A two-dimensional donor in a magnetic field, with a flux line: moment bounds

In effective atomic units H = ½(p + A)² − 1/r in the continuum plane, with A_φ = 0.1r + (1/3)/r and no spin. Enclose E, the lowest level that goes as e^(imφ) with m = −1 and vanishes at the origin.

Bounds are rounded outwards (lower ones down, upper ones up). Gaps and percentages come from the printed numbers.

The radial potential is (2/9)/r² − 1/r − 1/15 + 0.005r². Without the charge, the lowest radial function is g = r^(2/3) exp(−0.05r²), at 0.1. Write E = 0.1 − b. Then b > 0, and dropping the r² term gives b ≤ 157/294.

The true radial function ψ is positive, so μⱼ = ∫rʲgψ dr are moments of a positive measure. Testing the equation against rʲg gives (b + 0.1j)μⱼ₊₁ = μⱼ + ½j(j + 4/3)μⱼ₋₁. From μ₀ = 1,
  μ₁ = 1/b
  μ₂ = (μ₁ + (7/6)μ₀)/(b + 0.1) = (30 + 35b)/[3b(1 + 10b)]
  μ₃ = (μ₂ + (10/3)μ₁)/(b + 0.2) = (200 + 675b)/[3b(1 + 10b)(1 + 5b)]
  μ₄ = (μ₃ + (13/2)μ₂)/(b + 0.3) = (3950 + 18775b + 11375b²)/[3b(1 + 10b)(1 + 5b)(3 + 10b)]
  μ₅ = (μ₄ + (32/3)μ₃)/(b + 0.4) = (155250 + 925625b + 1250625b²)/[9b(1 + 10b)(1 + 5b)(3 + 10b)(2 + 5b)]
  μ₆ = (μ₅ + (95/6)μ₄)/(b + 0.5) = (1061000 + 7294750b + 13580625b² + 5403125b³)/[9b(1 + 10b)(1 + 5b)(3 + 10b)(2 + 5b)(1 + 2b)]

So every Hankel determinant of the moments is positive. Each is cleared of positive factors here, and solved within the interval left so far.
  μ₀μ₂ − μ₁²: −3 + 35b² > 0, so b ≥ 0.29277.
  μ₁μ₃ − μ₂²: −12 + 57b + 341b² − 245b³ > 0, which gains nothing at this precision.
  3×3, from μ₀ to μ₄: −342 + 1791b + 6090b² − 130890b³ − 386000b⁴ + 624250b⁵ + 1960000b⁶ > 0, so b ≥ 0.43502.
  3×3, from μ₁ to μ₅: 1008 − 126378b − 1458543b² + 2337450b³ + 60898300b⁴ + 143349250b⁵ − 119948750b⁶ − 433650000b⁷ > 0, which gains nothing at this precision.
  4×4, from μ₀ to μ₆: −727596 − 11567988b − 60949827b² + 183925620b³ + 6538678380b⁴ + 47821292280b⁵ + 80256551200b⁶ − 603327977000b⁷ − 3019104520000b⁸ − 3188940650000b⁹ + 7465249437500b¹⁰ + 19717862500000b¹¹ + 12485200000000b¹² > 0, so b ≥ 0.49567.

Exact root isolation continues this, with abs(b) taken at the last upper bound:
last moment | degree in b | b ≥ | b ≤ | gap/abs(b) | seconds
μ₂ | 2 | 0.29 | 0.54 | 0.49 | <0.001
μ₃ | 3 | 0.29 | 0.54 | 0.49 | 0.002
μ₄ | 6 | 0.435 | 0.535 | 0.20 | 0.002
μ₅ | 7 | 0.435 | 0.535 | 0.20 | 0.002
μ₆ | 12 | 0.495 | 0.535 | 0.078 | 0.007
μ₇ | 14 | 0.495 | 0.524 | 0.057 | 0.007
μ₈ | 20 | 0.509 | 0.524 | 0.029 | 0.01
μ₉ | 22 | 0.5091 | 0.5129 | 0.0074 | 0.02
μ₁₀ | 30 | 0.5112 | 0.5129 | 0.0033 | 0.03
μ₁₁ | 33 | 0.51122 | 0.51164 | 8.2e-4 | 0.05
μ₁₂ | 42 | 0.51147 | 0.51164 | 3.3e-4 | 0.09
μ₁₃ | 45 | 0.511470 | 0.511514 | 8.6e-5 | 0.1
μ₁₄ | 56 | 0.511497 | 0.511514 | 3.3e-5 | 0.2
So −0.411514 ≤ E ≤ −0.411497. First-order theory gives b ≈ √0.1·Γ(7/6)/Γ(5/3) ≈ 0.3250, which understates the binding by 36%.